Ground-space overlaps and the gap of a 4-state chain with a matrix-product ground state

On an infinite chain with the states |0⟩, |1⟩, |2⟩, |3⟩, Ω has amplitudes ⋯A(s₁)A(s₂)⋯, where
A(0) = [[2,1], [2,0]]
A(1) = [[1,1], [−1,−1]]
A(2) = [[0,1], [1,2]]
A(3) = [[1,0], [1,2]]
In H = Σhᵢ, each h projects 2 adjacent sites on the kernel of their density matrix in Ω. Bound the bulk gap Δ.

All bounds are rounded outwards (lower ones down, upper ones up). Percentages come from the printed bounds.

The entries of A(s₁)A(s₂) give the 2-site states that occur in Ω:
(1,1): 6|00⟩ + |01⟩ + |02⟩ + 3|03⟩ + 4|10⟩ + |12⟩ + 2|13⟩ + 2|20⟩ − |21⟩ + |22⟩ + |23⟩ + 2|30⟩ + |31⟩ + |33⟩
(1,2): 2|00⟩ + |01⟩ + 4|02⟩ + 2|03⟩ + |10⟩ + 3|12⟩ + 2|13⟩ − |21⟩ + 2|22⟩ + 2|23⟩ + |30⟩ + |31⟩ + |32⟩
(2,1): 4|00⟩ + 2|01⟩ + 2|03⟩ − 4|10⟩ − |12⟩ − 2|13⟩ + 6|20⟩ − |21⟩ + 2|22⟩ + 3|23⟩ + 6|30⟩ − |31⟩ + 2|32⟩ + 3|33⟩
(2,2): 2|00⟩ + 2|01⟩ + 2|02⟩ − |10⟩ − 3|12⟩ − 2|13⟩ + |20⟩ − |21⟩ + 5|22⟩ + 4|23⟩ + |30⟩ − |31⟩ + 5|32⟩ + 4|33⟩
They span 4 of 16 dimensions. Products of length 1 span all 2×2 matrices and 2 sites have exactly 4 zero-energy states. So on any longer stretch those differ only by their end indices, and Ω is the infinite chain's only one.

Lower bounds. Let εₘ be the least nonzero level of m consecutive terms with open ends. Terms more than 1 apart commute, so their products are ≥ 0, and ‖h‖ ≤ 1. Squaring the block and adding its translates, as Knabe did, then gives Δ ≥ (mεₘ − 1)/(m − 1). Gosset and Mozgunov's weights j(m + 1 − j) on the terms give (25/21)(ε₄ − 1/5) at m = 4. A semidefinite program also finds a γ for which H² − γH splits into positive m-term pieces and positive distant products, so Δ ≥ γ.
m | largest matrix | εₘ ≥ | Knabe | Gosset–Mozgunov | unknowns in the program | γ | seconds
2 | 63 | 0.4633 | none | none | 67 | 0.3868 | 0.08
3 | 255 | 0.4328 | 0.1492 | 0.184 | 1771 | 0.39271 | 5
4 | 1023 | 0.4175 | 0.223 | 0.258 | – | not run | 1

The transfer map E(X) = ΣA(s)XA(s)ᵀ is [[6,3,3,3], [4,1,2,1], [4,2,1,1], [7,5,5,9]] on X₁₁,X₁₂,X₂₁,X₂₂. From (x + 1)(x − 15)(x² − 3x − 1) = 0 its top eigenvalue is λ = 15, with left eigenvector L = [[62,33], [33,42]] and right R = [[2,1], [1,4]]. The next in modulus is 3.303, so the correlation length is 0.661.

Inner products of n-site ground states are entries of Eⁿ:
E²: [[81,42,42,51], [43,22,21,24], [43,21,22,24], [145,81,81,112]]
E³: [[1179,624,624,786], [598,313,314,388], [598,314,313,388], [2302,1238,1238,1605]]
E⁴: [[17568,9339,9339,11859], [8812,4675,4674,5913], [8812,4674,4675,5913], [34951,18645,18645,23827]]
They fix δ = ‖G_XY G_YZ − G_XYZ‖, where G projects on the zero-energy states of adjacent stretches X, Y, Z. Following Fannes, Nachtergaele and Werner, cover the chain by blocks XY of m terms, s = |X| = |Z| sites apart. Each is at least εₘ(1 − G), and those projectors add up to an operator with gap at least 1 − 2δ. Averaging over the s placements gives Δ ≥ (s/m)εₘ(1 − 2δ):
2+1+2 sites: δ ≤ 0.49, Δ ≥ (2/2)·0.4633·0.02 ≥ 0.00926
2+2+2 sites: δ ≤ 0.0841, Δ ≥ (2/3)·0.4328·0.8318 ≥ 0.240
3+2+3 sites: δ ≤ 0.0819, Δ ≥ (3/4)·0.4175·0.8362 ≥ 0.261
Nachtergaele's martingale method instead sorts an excitation by the leftmost site Z at which it leaves the ground space. If YZ has n sites and m terms, X is infinite and δ√n < 1, then Δ ≥ εₘ(1 − δ√n)²/m:
∞+2+1 sites: δ ≤ 0.0802, δ√3 ≤ 0.139, Δ ≥ 0.4633·0.861²/2 ≥ 0.171
∞+3+1 sites: δ ≤ 0.0191, δ√4 ≤ 0.039, Δ ≥ 0.4328·0.961²/3 ≥ 0.133
∞+4+1 sites: δ ≤ 0.00413, δ√5 ≤ 0.01, Δ ≥ 0.4175·0.99²/4 ≥ 0.102

One site has density matrix [[1988,265,1335,1339], [265,304,28,−30], [1335,28,1766,1415], [1339,−30,1415,1312]]/5370. A single mode Σₓe^(ikx)(Oₓ − ⟨O⟩)Ω is orthogonal to Ω, so Δ is at most its energy f/S, where f and S are the Fourier sums over all x of ⟨O₀†HOₓ⟩ and of the connected Cₓ = ⟨O₀†Oₓ⟩. Cₓ and S come from unrounded values. The 9 best distinct bounds from the |s⟩⟨t|, with k the best multiple of π/2 or π/3 for each O:
O | ⟨O⟩ | C₀, C₁, C₂ | f | k | S | Δ ≤
|0⟩⟨0| | 0.370 | 0.233, 0.0514, 0.0109 | 0.2336 + 0.02806 cos k | 0 | 0.3638 | 0.720
|0⟩⟨1| | 53/1074 | 0.0542, −0.000114, 0.000274 | 0.0706 − 0.00128 cos k | 0 | 0.0547 | 1.27
|0⟩⟨2| | 89/358 | 0.267, −0.0188, 0.00389 | 0.2458 − 0.03217 cos k | π | 0.3123 | 0.891
|0⟩⟨3| | 0.249 | 0.182, 0.000433, 0.00288 | 0.169 − 0.0182 cos k | 0 | 0.190 | 0.794
|1⟩⟨1| | 0.0566 | 0.0534, −0.00320, 0.0000661 | 0.0746 − 0.00504 cos k | π | 0.0599 | 1.33
|1⟩⟨3| | −1/179 | 0.244, 0.00752, 0.000575 | 0.339 − 0.00702 cos k | 0 | 0.261 | 1.28
|2⟩⟨0| | 89/358 | 0.308, −0.0188, 0.00389 | 0.376 + 0.00514 cos k | π | 0.354 | 1.05
|2⟩⟨2| | 0.329 | 0.221, 0.0189, 0.00412 | 0.2877 − 0.01856 cos k | 0 | 0.2692 | 1.000
|2⟩⟨3| | 0.264 | 0.175, 0.0270, 0.00180 | 0.231 + 0.0431 cos k | 0 | 0.234 | 1.18
Optimizing a plane wave of one tensor that replaces the A's on 1, 2, 3, 4 sites (12, 48, 192, 768 parameters, 5 s) gives Δ ≤ 0.39363, 0.39334, 0.39332, 0.39331 at k = 0.

So 0.39271 ≤ Δ ≤ 0.39331, a width of 0.15% of the upper bound. Overlapping blocks reach 66% of the upper bound, and the martingale method 43%.